Order of two Bloch levels at M in a hexagonal lattice with space group P321

A particle in the infinite continuum has H = −∇² + V, with

V = −0.5 C₁ − 0.5 C₂
C₁ = cos(x + z) + cos(y − z) + cos(x − y − z)
C₂ = [sin(2x − y) − sin(x − 2y) − sin(x + y)] cos z

The coordinates are the phases bᵢ·r of the cell's reciprocal basis, so ∇² = ∂x² + ∂x∂y + ∂y² + 0.5∂z², with energies in units of ħ²b₁²/2m. Reciprocal vectors G = (h, j, l) have integer entries, and |G|² = h² + hj + j² + 0.5l².

At Bloch vector k = (1/2, 0, 0), sector A is even under (x, y, z) → (−x, −x + y, −z). Sector B is odd under (−x, −x + y, −z). Bound their lowest levels, E_A and E_B, and Δ = E_B − E_A.

Bounds and percentage ranges are rounded outwards (lower limits down, upper ones up), and each term in a sum's upper bound is rounded up. Percentages, and bounds on Δ for this V, come from the printed numbers.

Term by term V ≥ −(0.5×3 + 0.5×3) = −3, and subdividing the cell proves V ≥ v = −1.51.

Sector A has symmetrized waves of kinetic energy 0.25, 0.75, 0.75, …, of which eleven are needed.

function | kinetic energy t | mean square
f₁ = cos(x/2) | 0.25 | 1/2
f₂ = cos(x/2 + z) | 0.75 | 1/2
f₃ = cos(x/2 − y) cos z | 1.25 | 1/4
f₄ = sin(3x/2 − y + z) − sin(x/2 + y + z) | 2.25 | 1
f₅ = cos(3x/2 − y − z) + cos(x/2 + y − z) | 2.25 | 1
f₆ = sin(3x/2 − y − z) − sin(x/2 + y − z) | 2.25 | 1
f₇ = cos(3x/2 + z) | 2.75 | 1/2
f₈ = sin(3x/2 − 2y + z) + sin(x/2 − 2y − z) | 3.75 | 1
f₉ = sin(3x/2 − 2y − z) + sin(x/2 − 2y + z) | 3.75 | 1
f₁₀ = sin(5x/2 − y + z) − sin(3x/2 + y + z) | 5.25 | 1
f₁₁ = sin(5x/2 − y − z) − sin(3x/2 + y − z) | 5.25 | 1

C₁f₁ = (1/2) f₂ + f₃ + (1/2) f₅ + (1/2) f₇
C₂f₁ = (1/4) f₄ + (1/4) f₆ − (1/4) f₈ − (1/4) f₉ + (1/4) f₁₀ + (1/4) f₁₁
Vf₁ = −0.25 f₂ − 0.5 f₃ − 0.125 f₄ − 0.25 f₅ − 0.125 f₆ − 0.25 f₇ + 0.125 f₈ + 0.125 f₉ − 0.125 f₁₀ − 0.125 f₁₁

So f₁ has energy θ = 0.25, and squared couplings (after normalization) w₂ = 0.25² = 0.0625, w₃ = 0.5²/2 = 0.125, w₄ = 0.125²×2 = 0.03125, w₅ = 0.25²×2 = 0.125, w₆ = 0.125²×2 = 0.03125, w₇ = 0.25² = 0.0625, w₈ = 0.125²×2 = 0.03125, w₉ = 0.125²×2 = 0.03125, w₁₀ = 0.125²×2 = 0.03125 and w₁₁ = 0.125²×2 = 0.03125. Orthogonal to f₁, H ≥ t + v ≥ 0.75 − 1.51 = −0.76. By the Schur complement, any E below −0.76 with Σ w/(t + v − E) ≤ θ − E is a lower bound. At E = −0.85 the sum is 0.0625/0.09 + 0.125/0.59 + 0.1875/1.59 + 0.0625/2.09 + 0.0625/3.09 + 0.0625/4.59 ≤ 0.695 + 0.212 + 0.118 + 0.030 + 0.021 + 0.014 = 1.090, and θ − E = 1.1, so E_A ≥ −0.85. Temple's inequality gives nothing from f₁, since −0.76, the bound on the sector's second level, doesn't exceed θ. V averages 0 in f₂, so f₁ + u f₂ has energy (0.25 − 0.5 u + 0.75 u²)/(1 + u²), and u = 0.41 gives E_A ≤ 0.15.

Sector B starts at t = 0.25, 0.75, 0.75, …, of which eleven are needed.

function | t | mean square
g₁ = sin(x/2) | 0.25 | 1/2
g₂ = sin(x/2 + z) | 0.75 | 1/2
g₃ = cos(x/2 − y) sin z | 1.25 | 1/4
g₄ = cos(3x/2 − y + z) − cos(x/2 + y + z) | 2.25 | 1
g₅ = cos(3x/2 − y − z) − cos(x/2 + y − z) | 2.25 | 1
g₆ = sin(3x/2 − y − z) + sin(x/2 + y − z) | 2.25 | 1
g₇ = sin(3x/2 + z) | 2.75 | 1/2
g₈ = cos(3x/2 − 2y + z) − cos(x/2 − 2y − z) | 3.75 | 1
g₉ = cos(3x/2 − 2y − z) − cos(x/2 − 2y + z) | 3.75 | 1
g₁₀ = cos(5x/2 − y + z) − cos(3x/2 + y + z) | 5.25 | 1
g₁₁ = cos(5x/2 − y − z) − cos(3x/2 + y − z) | 5.25 | 1

C₁g₁ = −(1/2) g₂ + g₃ + (1/2) g₆ + (1/2) g₇
C₂g₁ = (1/4) g₄ + (1/4) g₅ + (1/4) g₈ + (1/4) g₉ − (1/4) g₁₀ − (1/4) g₁₁
Vg₁ = 0.25 g₂ − 0.5 g₃ − 0.125 g₄ − 0.125 g₅ − 0.25 g₆ − 0.25 g₇ − 0.125 g₈ − 0.125 g₉ + 0.125 g₁₀ + 0.125 g₁₁

Here θ = 0.25, and w₂ = 0.25² = 0.0625, w₃ = 0.5²/2 = 0.125, w₄ = 0.125²×2 = 0.03125, w₅ = 0.125²×2 = 0.03125, w₆ = 0.25²×2 = 0.125, w₇ = 0.25² = 0.0625, w₈ = 0.125²×2 = 0.03125, w₉ = 0.125²×2 = 0.03125, w₁₀ = 0.125²×2 = 0.03125 and w₁₁ = 0.125²×2 = 0.03125. E must stay below 0.75 − 1.51 = −0.76. At E = −0.85 the sum is 0.0625/0.09 + 0.125/0.59 + 0.1875/1.59 + 0.0625/2.09 + 0.0625/3.09 + 0.0625/4.59 ≤ 0.695 + 0.212 + 0.118 + 0.030 + 0.021 + 0.014 = 1.090, and θ − E = 1.1, so E_B ≥ −0.85. Temple fails, as −0.76 ≤ θ. V averages 0 in g₂, so g₁ + u g₂ has energy (0.25 + 0.5 u + 0.75 u²)/(1 + u²), and u = −0.41 gives E_B ≤ 0.15.

So far −1 ≤ Δ ≤ 1, which leaves the order open. Now let P project on a sector's n functions of least kinetic energy, listed above or not. Ritz's upper bound ignores the rest. Schur's lower bound keeps the couplings to them, but lowers V to −1.51 among them. Aronszajn's lowers W = V + 1.51 ≥ 0 to WP(PWP)⁻¹PW, and also bounds the second level, which Temple's inequality needs.

sector | n | Ritz (upper) | Schur | Aronszajn | Temple | (upper − best lower)/splitting | time
A | 1 | 0.25 | −0.85 | −0.79 | no bound | 2.6×10⁴% | 5 ms
A | 5 | 0.15 | −0.54 | −0.43 | no bound | 1.4×10⁴% | 9 ms
A | 16 | −0.034 | −0.140 | −0.126 | −2.079 | 2297% | 7 ms
A | 36 | −0.080 | −0.101 | −0.100 | −0.556 | 499% | 13 ms
A | 87 | −0.09505 | −0.09598 | −0.09594 | −0.13534 | 22% | 36 ms
A | 194 | −0.095821 | −0.095840 | −0.095839 | −0.097152 | 0.45% | 0.1 s
B | 1 | 0.25 | −0.85 | −0.79 | no bound | 2.6×10⁴% | 4 ms
B | 3 | 0.15 | −0.53 | −0.42 | no bound | 1.4×10⁴% | 4 ms
B | 7 | 0.04 | −0.22 | −0.18 | −1.04 | 5494% | 4 ms
B | 18 | −0.058 | −0.109 | −0.105 | −0.337 | 1174% | 6 ms
B | 46 | −0.0890 | −0.0926 | −0.0924 | −0.1235 | 85% | 14 ms
B | 111 | −0.09162 | −0.09186 | −0.09186 | −0.09556 | 6.0% | 41 ms
B | 226 | −0.0918232 | −0.0918277 | −0.0918277 | −0.0919413 | 0.11% | 0.2 s

Hence 0.0039933 ≤ Δ ≤ 0.0040158, and A is lower. The table's percentages take the splitting as 0.00400455. Among all the levels at this k (uncertified), E_A is band 1 and E_B is band 2.

First-order perturbation theory gives Δ = 0, missing the splitting. Second order gives 0.25 − 0.0625/0.5 − 0.125/1 − 0.1875/2 − 0.0625/2.5 − 0.0625/3.5 − 0.0625/5 ≈ −0.1491 for A, which is provably too low, by 1326% to 1335% of |Δ|. For B it gives 0.25 − 0.0625/0.5 − 0.125/1 − 0.1875/2 − 0.0625/2.5 − 0.0625/3.5 − 0.0625/5 ≈ −0.1491, which is provably too low, by 1426% to 1435% of |Δ|.

By Hellmann–Feynman, ⟨C⟩ is a level's slope in that term's amplitude. Every term has mean 0 in f₁ and g₁. The means in the converged states are uncertified.

term | mean in state A | in state B
C₁ | 1.05 | 1.04
C₂ | 0.18 | 0.16

Removing any one term leaves a proved |Δ| ≤ 0.000004.